One qubit and two modes with rotating-wave and tilted coupling

With Pauli matrices X, Y, Z and untruncated oscillators a and b, in units of a's quantum,
H = 0.5Z + a†a + 1.5b†b + [(0.5X − 0.5iY)a† + h.c.] + (X + 0.5Z)(b + b†).
Bound the ground energy E from below, by sums of squares and by constraints on the ground state's moments.

Bounds are rounded outwards (lower ones down, upper ones up). Gaps and percentages come from the printed numbers, unless stated otherwise.

H is real. A Ritz state with up to 10 quanta gives E ≤ −1.28843145, which is S ≈ 0.788 below the uncoupled level at −0.500. Dropping the squares A†A with A = 0.5X − 0.5iY + a and 1.5A†A with A = (2/3)X + (1/3)Z + b leaves −4/3, so E ≥ −1.3334, a gap of 0.057 S.

Any other squares A†A may be dropped too, if what remains acts on the qubit alone. Letting A combine a, a†, b, b† and qubit operators of the same symmetry gives no real gain. Further terms in A, the best pair first, with the runners-up in brackets:
Zb and Zb†: −1.2966, 82% closed (in their place, the pair with Za would reach about −1.2978 and that with Xb −1.3142).
iYa and iYa†: −1.2944, 87% closed (in their place, the pair with Za would reach about −1.2944 and that with Xb −1.2945).
Xb and Xb†: −1.2931, 90% closed (in their place, the pair with iYb would reach about −1.2931 and that with Za −1.2940).
Xa and Xa†: −1.2917, 93% closed (in their place, the pair with Za would reach about −1.2918 and that with iYb −1.2930).

Allowing every A that is linear in the oscillators is the same as minimizing ⟨H⟩ over moments of degree 2 with all ⟨A†A⟩ ≥ 0, and gives −1.2917. An eigenstate also has ⟨[H, O]⟩ = 0, which that optimum violates. Of the most violated cases, these four gain most, with shares from unrounded bounds:
[H, Xb] = −1 + 0.5iY − 1.5Xb + iYb + Zab − Za†b + i(Yb² + Yb†b) has the mean 0.016. Imposed alone, it closes 2.6% of what is left.
[H, Xa] = −0.5 − 0.5Z − Xa + iYa + Za² − Za†a + i(Yab + Yb†a) has the mean 0.014. Imposed alone, it closes 1.7% of what is left.
[H, Za] = 0.5X − 0.5iY − Za − Xa² + Xa†a − i(Ya² + Ya†a) − 2i(Yab + Yb†a) has the mean −0.0091. Imposed alone, it closes under 1% of what is left.
[H, iYa] = −0.5 − 0.5Z + Xa − iYa − Za² − Za†a + Xab + Xb†a − 2(Zab + Zb†a) has the mean −0.011. Imposed alone, it closes under 1% of what is left.
A ground state has ⟨O†[H, O]⟩ ≥ 0 as well, since O cannot lower its energy. The cases that limit the fourth moments are
O = a²: ⟨Xa†²a − iYa†²a + 2a†²a²⟩ ≤ 0.
O = ab: ⟨Xa†b†a + 0.5(Za†b†a + Xa†b†b) − 0.5iYa†b†b + 2.5a†b†ab⟩ ≤ 0.
O = b²: ⟨2Xb†²b + Zb†²b + 3b†²b²⟩ ≤ 0.

In the table O runs over the products whose commutator fits the degree, and ⟨Oᵢ†[H, Oⱼ]⟩ is a positive matrix.
constraints | moments | lower bound | gap/S | time
degree 2: squares | 32 | −1.2917 | 0.0041 | 10 ms
and [H, O] | 32 | −1.28941 | 0.0012 | 10 ms
and O†[H, O] | 32 | −1.28941 | 0.0012 | 20 ms
degree 4: squares alone | 145 | −1.2917 | 0.0041 | 80 ms
and O†[H, O] for O = a², ab, b² | 145 | −1.28869 | 3.3e-4 | 70 ms
and [H, O] | 145 | −1.288516 | 1.1e-4 | 90 ms
and O†[H, O] | 145 | −1.28843200 | 7.0e-7 | 0.2 s
Squares of degree 4 alone gain nothing, as their quartic terms cannot cancel. The solver's residuals are bounded with the ground state's ‖aᵏψ‖ ≤ 1 and ‖bᵏψ‖ ≤ 1, which follow from taking those powers for O. Maximizing ⟨H⟩ under the last row's constraints gives E ≤ −1.28815 with no trial state.

With ⟨H⟩ held below the Ritz bound, the sixth row encloses these moments of the equal mixture of ground states:
moment | first row's optimum (uncertified) | proved
⟨Z⟩ | −0.532 | [−0.546, −0.539]
⟨Xa⟩ | −0.309 | [−0.313, −0.310]
⟨iYa⟩ | −0.082 | [−0.069, −0.064]
⟨Xb⟩ | −0.626 | [−0.6223, −0.6219]
⟨Zb⟩ | −0.374 | [−0.3798, −0.3792]
⟨a²⟩ | 0.113 | [0.1220, 0.1229]
⟨a†a⟩ | 0.186 | [0.178, 0.182]
⟨b†b⟩ | 0.536 | [0.5362, 0.5371]